A sum of squares for free fermions on a graph of six sites and nine bonds

The c are fermion operators, and n = c†c. There are N particles. Enclose the lowest eigenvalue E₀ of
  (a) H = 2n₁ + 2n₆ + (2c†₁c₂ + 2c†₁c₃ − 3c†₁c₄ − c†₂c₄ − c†₂c₅ − c†₃c₄ − c†₃c₅ − c†₄c₅ + 2c†₅c₆ + h.c.); N = 2
  (b) H = 2n₂ + 2n₃ − (c†₁c₂ + c†₁c₃ + 2c†₁c₄ + c†₂c₄ + 2c†₂c₅ + c†₃c₄ + 2c†₃c₅ + c†₄c₅ + c†₅c₆ + h.c.); N = 4

Bounds are rounded outwards (lower ones down, upper ones up). Unless stated otherwise, percentages come from the rounded numbers as printed.

(a) The aim is to write the energy as a constant plus squares A†A, whose means cannot be negative. H is unchanged by complex conjugation and the site permutation (2 3). Average the ground state over the group that these generate, and write ≃ between operators that then have equal means. Then H ≃ 2n₁ + 2n₆ + 8c†₁c₂ − 6c†₁c₄ − 4c†₂c₄ − 4c†₂c₅ − 2c†₄c₅ + 4c†₅c₆. Take
  A₁ = 2c₅ + 5c₆
    A₁†A₁ = 4n₅ + 25n₆ + (10c†₅c₆ + h.c.) ≃ 4n₅ + 25n₆ + 20c†₅c₆
  A₂ = 7c₂ + c₃ + 4c₄ − 8c₅ − c₆
    A₂†A₂ = 49n₂ + n₃ + 16n₄ + 64n₅ + n₆ + (7c†₂c₃ + 28c†₂c₄ − 56c†₂c₅ − 7c†₂c₆ + 4c†₃c₄ − 8c†₃c₅ − c†₃c₆ − 32c†₄c₅ − 4c†₄c₆ + 8c†₅c₆ + h.c.) ≃ 50n₂ + 16n₄ + 64n₅ + n₆ + 14c†₂c₃ + 64c†₂c₄ − 128c†₂c₅ − 16c†₂c₆ − 64c†₄c₅ − 8c†₄c₆ + 16c†₅c₆
  A₃ = 9c₁ + 8c₂ − 6c₄
    A₃†A₃ = 81n₁ + 64n₂ + 36n₄ + (72c†₁c₂ − 54c†₁c₄ − 48c†₂c₄ + h.c.) ≃ 81n₁ + 64n₂ + 36n₄ + 144c†₁c₂ − 108c†₁c₄ − 96c†₂c₄
  A₄ = c†₂ + c†₃ + c†₄ + c†₅ − c†₆
    A₄†A₄ = 5 − n₂ − n₃ − n₄ − n₅ − n₆ − (c†₂c₃ + c†₂c₄ + c†₂c₅ − c†₂c₆ + c†₃c₄ + c†₃c₅ − c†₃c₆ + c†₄c₅ − c†₄c₆ − c†₅c₆ + h.c.) ≃ 5 − 2n₂ − n₄ − n₅ − n₆ − 2c†₂c₃ − 4c†₂c₄ − 4c†₂c₅ + 4c†₂c₆ − 2c†₄c₅ + 2c†₄c₆ + 2c†₅c₆
  (Σn − 2) ≃ −2 + n₁ + 2n₂ + n₄ + n₅ + n₆, whose mean is 0
Let W = 6A₁†A₁ + A₂†A₂ + 2A₃†A₃ + 4A₄†A₄ − 85(Σn − 2), and compare it with the energy term by term:
operator | coefficient in W | in 36H
c†₁c₂ | 2·144 = 288 | 288
c†₁c₄ | 2·(−108) = −216 | −216
c†₂c₄ | 64 + 2·(−96) + 4·(−4) = −144 | −144
c†₂c₅ | −128 + 4·(−4) = −144 | −144
c†₄c₅ | −64 + 4·(−2) = −72 | −72
c†₅c₆ | 6·20 + 16 + 4·2 = 144 | 144
n₁ | 2·81 − 85 = 77 | 72
n₆ | 6·25 + 1 + 4·(−1) − 85 = 62 | 72
n₅ | 6·4 + 64 + 4·(−1) − 85 = −1 | 0
n₂ | 50 + 2·64 + 4·(−2) − 85·2 = 0 | 0
c†₂c₃ | 14 + 4·(−2) = 6 | 0
c†₂c₆ | −16 + 4·4 = 0 | 0
n₄ | 16 + 2·36 + 4·(−1) − 85 = −1 | 0
c†₄c₆ | −8 + 4·2 = 0 | 0
1 | 4·5 − 85·(−2) = 190 | 0
So 36H ≃ W − 190 − 5n₁ + n₄ + n₅ + 10n₆ − 6c†₂c₃. As ⟨W⟩ ≥ 0 and products of n's have means in [0, 1] and the other terms in [−½, ½], E₀ ≥ (−190 − 5 − 3)/36 = −11/2 = −5.5.

For an upper bound, take the state (unnormalized; a ket lists its sites' occupations, and its own creation operators stand in the order of those sites):
  3|110000⟩ + 3|101000⟩ + 4|100100⟩ + 5|100010⟩ − 2|100001⟩ − 5|010100⟩ − 2|010010⟩ − 5|001100⟩ − 2|001010⟩ + 4|000110⟩ − 2|000101⟩ on sites 1, 2, 3, 4, 5 and 6, with ⟨c†₁c₂⟩ = ⟨c†₁c₃⟩ = −10/47, ⟨c†₁c₄⟩ = 18/47, ⟨c†₂c₄⟩ = ⟨c†₃c₄⟩ = 4/141, ⟨c†₂c₅⟩ = ⟨c†₃c₅⟩ = 35/141, ⟨c†₄c₅⟩ = 40/141, ⟨c†₅c₆⟩ = −6/47, ⟨n₁⟩ = 21/47, ⟨n₆⟩ = 8/141
This gives 8·(−10/47) − 6·(18/47) − 4·(4/141) − 4·(35/141) − 2·(40/141) + 4·(−6/47) = −872/141 from the hopping and 2·(21/47) + 2·(8/141) = 142/141 from the site terms. So ⟨H⟩ = −730/141 ≤ −5.1773.

Hence −5.5 ≤ E₀ ≤ −5.1773, a gap of 5.2% of the energy that the trial state gains by hopping (6.184). Numerically (uncertified) E₀ ≈ −5.2953, so the lower bound has 63% of the slack. Of the unrounded lower bound's slack in the ground state, in shares rounded to add up, the squares in turn hold under 1%, 2%, under 1%, 19%, and the leftover terms 78%.

(b) Average as before. Then H ≃ 4n₂ − 4c†₁c₂ − 4c†₁c₄ − 4c†₂c₄ − 8c†₂c₅ − 2c†₄c₅ − 2c†₅c₆. Take
  A₁ = 3c₁ − 8c₂ − 9c₃ + 8c₅
    A₁†A₁ = 9n₁ + 64n₂ + 81n₃ + 64n₅ − (24c†₁c₂ + 27c†₁c₃ − 24c†₁c₅ − 72c†₂c₃ + 64c†₂c₅ + 72c†₃c₅ + h.c.) ≃ 9n₁ + 145n₂ + 64n₅ − 102c†₁c₂ + 48c†₁c₅ + 144c†₂c₃ − 272c†₂c₅
  A₂ = 8c†₁ + 2c†₂ + 2c†₃ + 7c†₄
    A₂†A₂ = 121 − 64n₁ − 4n₂ − 4n₃ − 49n₄ − (16c†₁c₂ + 16c†₁c₃ + 56c†₁c₄ + 4c†₂c₃ + 14c†₂c₄ + 14c†₃c₄ + h.c.) ≃ 121 − 64n₁ − 8n₂ − 49n₄ − 64c†₁c₂ − 112c†₁c₄ − 8c†₂c₃ − 56c†₂c₄
  A₃ = c†₁ + 5c†₂ + 3c†₃ + 3c†₄ + 7c†₅
    A₃†A₃ = 93 − n₁ − 25n₂ − 9n₃ − 9n₄ − 49n₅ − (5c†₁c₂ + 3c†₁c₃ + 3c†₁c₄ + 7c†₁c₅ + 15c†₂c₃ + 15c†₂c₄ + 35c†₂c₅ + 9c†₃c₄ + 21c†₃c₅ + 21c†₄c₅ + h.c.) ≃ 93 − n₁ − 34n₂ − 9n₄ − 49n₅ − 16c†₁c₂ − 6c†₁c₄ − 14c†₁c₅ − 30c†₂c₃ − 48c†₂c₄ − 112c†₂c₅ − 42c†₄c₅
  A₄ = c†₅ + 2c†₆
    A₄†A₄ = 5 − n₅ − 4n₆ − (2c†₅c₆ + h.c.) ≃ 5 − n₅ − 4n₆ − 4c†₅c₆
  (Σn − 4) ≃ −4 + n₁ + 2n₂ + n₄ + n₅ + n₆, whose mean is 0
Let W = A₁†A₁ + 3A₂†A₂ + 4A₃†A₃ + 45A₄†A₄ + 187(Σn − 4):
operator | in W | in 90H
c†₁c₂ | −102 + 3·(−64) + 4·(−16) = −358 | −360
c†₁c₄ | 3·(−112) + 4·(−6) = −360 | −360
c†₂c₄ | 3·(−56) + 4·(−48) = −360 | −360
c†₂c₅ | −272 + 4·(−112) = −720 | −720
c†₄c₅ | 4·(−42) = −168 | −180
c†₅c₆ | 45·(−4) = −180 | −180
n₂ | 145 + 3·(−8) + 4·(−34) + 187·2 = 359 | 360
n₁ | 9 + 3·(−64) + 4·(−1) + 187 = 0 | 0
c†₁c₅ | 48 + 4·(−14) = −8 | 0
c†₂c₃ | 144 + 3·(−8) + 4·(−30) = 0 | 0
n₅ | 64 + 4·(−49) + 45·(−1) + 187 = 10 | 0
n₄ | 3·(−49) + 4·(−9) + 187 = 4 | 0
n₆ | 45·(−4) + 187 = 7 | 0
1 | 3·121 + 4·93 + 45·5 + 187·(−4) = 212 | 0
So 90H ≃ W − 212 + n₂ − 4n₄ − 10n₅ − 7n₆ − 2c†₁c₂ + 8c†₁c₅ − 12c†₄c₅. Thus E₀ ≥ (−212 − 4 − 10 − 7 − 1 − 4 − 6)/90 = −122/45 ≥ −2.7112.

For an upper bound, take the state:
  |111010⟩ + 6|111001⟩ + 2|110101⟩ + 6|110011⟩ − 2|101101⟩ − 6|101011⟩ + |011110⟩ + 4|011101⟩ − 3|011011⟩ − 5|010111⟩ + 5|001111⟩ on sites 1, 2, 3, 4, 5 and 6, with ⟨c†₁c₂⟩ = ⟨c†₁c₃⟩ = ⟨c†₅c₆⟩ = 10/193, ⟨c†₁c₄⟩ = 85/193, ⟨c†₂c₄⟩ = ⟨c†₃c₄⟩ = 27/193, ⟨c†₂c₅⟩ = ⟨c†₃c₅⟩ = 56/193, ⟨c†₄c₅⟩ = 12/193, ⟨n₂⟩ = ⟨n₃⟩ = 128/193
This gives −6·(10/193) − 4·(85/193) − 4·(27/193) − 8·(56/193) − 2·(12/193) = −980/193 from the hopping and 4·(128/193) = 512/193 from the site terms. So ⟨H⟩ = −468/193 ≤ −2.4248.

Hence −2.7112 ≤ E₀ ≤ −2.4248, a gap of 5.6% of the energy that the trial state gains by hopping (5.078). Numerically E₀ ≈ −2.4453, so the lower bound has 93% of the slack. The squares hold 18%, under 1%, 4%, 16%, and the leftover terms 62%.